A moment hierarchy for Cr₁₆ as a pair of 8-rings joined by one bond

All 16 sites are Cr³⁺ (s = 3/2). H = Σ J Sᵢ·Sⱼ over 17 bonds (model values, cm⁻¹):
J = 8 on 1–9
J = 4 on 1–2, 1–8, 2–3, 3–4, 4–5, 5–6, 6–7, 7–8, 9–10, 9–16, 10–11, 11–12, 12–13, 13–14, 14–15, 15–16
It has 4.3×10⁹ states and 8 site symmetries. Enclose its ground-state energy E₀.

Bounds are rounded outwards (lower ones down, upper ones up). Gaps and percentages come from the printed bounds.

Luttinger–Tisza. As a matrix, J + diag(μ) ⪰ 0 for μ = 16 on {1,9} and 8 on {2…8,10…16}. Then H + ½Σ μSᵢ² is a sum of squares, and E₀ ≥ −½Σ μ s(s+1) = −½(2×16×3.75 + 14×8×3.75) ≥ −270.00. With s² instead, unentangled states have ⟨H⟩ ≥ −162.00.

Or split H into solvable pieces and their symmetry images, and add up the minima. S(A) sums the spins on the sites A:
  4 S₁·S(2,8,9) ≥ −4×(3/2)×(9/2 + 1) = −33; likewise S₉·S(1,10,16)
  4 S₃·S(2,4) ≥ −4×(3/2)×(3 + 1) = −24; likewise S₇·S(6,8), S₁₁·S(10,12) and S₁₅·S(14,16)
  4 S₅·S(4,6) ≥ −4×(3/2)×(3 + 1) = −24; likewise S₁₃·S(12,14)
Pairs in several pieces get their full J: 2×4 = 8 on 1–9 (and pairs equivalent by symmetry). So E₀ ≥ −2×33 − 4×24 − 2×24 = −210. Luttinger–Tisza's optimum would make 4 S₁·S(2,8,9) ≈ −45, below its minimum.

Matrix-product states of spin 0 keeping 10, 30 and 100 multiplets (2 s) certify E₀ ≤ −200.02, −200.09 and −200.09. From below, minimize ⟨H⟩ over moments that obey ⟨O†O⟩ ≥ 0 for O in a growing span of operators, and two commutator conditions that any ground state meets. Quadratics are Sᵢ·Sⱼ, Sᵢ×Sⱼ and the symmetric traceless tensors SᵢᵃSⱼᵇ (also with i = j). Gaps are relative to the best trial energy, −200.09:
  the identity and the 16 spins, which is Luttinger–Tisza with the best μ (31 moments, <0.1 s): E₀ ≥ −270.00, gap 35%
  + quadratics on the 17 bonds (188 moments, <0.1 s): E₀ ≥ −203.94, gap 1.9%
  + quadratics on 37 pairs within distance 2 (474 moments, 0.3 s): E₀ ≥ −202.66, gap 1.3%
  + quadratics on all 120 pairs (1283 moments, 3 s): E₀ ≥ −201.44, gap 0.67%
  + ⟨[H, Sᵢ·Sⱼ×Sₖ]⟩ = 0 (1283 moments, 2 s): E₀ ≥ −201.35, gap 0.63%
  + ⟨[O†, [H, O]]⟩ ≥ 0 (1283 moments, 6 s): E₀ ≥ −201.04, gap 0.47%
  + Sᵢ(Sⱼ·Sₖ) and Sᵢ·Sⱼ×Sₖ on connected sites (2093 moments, 11 s): E₀ ≥ −200.36, gap 0.13%
So −12.523 ≤ E₀/16 ≤ −12.505. Entanglement gains at least −162 + 200.09 = 38.09 cm⁻¹, and the enclosure's width, 0.27, is 0.71% of that.

The quadratics gain 68.56 in reaching −201.44. That bound falls to −205.61 (6% of the gain lost) without Sᵢ·Sⱼ, falls to −236.06 (50% of the gain lost) without Sᵢ×Sⱼ and falls to −201.52 (under 1% of the gain lost) without the tensors.

Uncertified mean ⟨Sᵢ·Sⱼ⟩ in the last relaxation (trial state in brackets), for 33 of the 120 pairs:
  distance 1: −2.51 (−2.50) on 4 pairs like 1–2, −2.79 (−2.80) on 1–9, −2.91 (−2.91) on 4 pairs like 2–3, −2.84 (−2.83) on 4 pairs like 3–4, −2.86 (−2.86) on 4 pairs like 4–5
  distance 2: 1.81 (1.82) on 4 pairs like 1–3, 1.92 (1.92) on 4 pairs like 1–10
  distance 3: −1.65 (−1.66) on 4 pairs like 1–4
  distance 4: 1.57 (1.58) on 2 pairs like 1–5
  distance 5: −1.41 (−1.44) on 2 pairs like 1–13
The pieces' gap of 5.0% arises as the trial state's unrounded correlations give 4 S₁·S(2,8,9) ≈ −31.2 against −33, 4 S₃·S(2,4) ≈ −23.0 against −24 and 4 S₅·S(4,6) ≈ −22.9 against −24.

With ⟨H⟩ at most the trial energy, quadratics and commutators certify that in any ground state ⟨Sᵢ·Sⱼ⟩, averaged over the 4 pairs like 1–2, is in [−2.6, −2.38], below the unentangled limit −2.25. Likewise S(S+1) ≤ 2.2, so the total spin is at most 1. As no loop is frustrated, Lieb–Mattis does better, and gives exactly 0.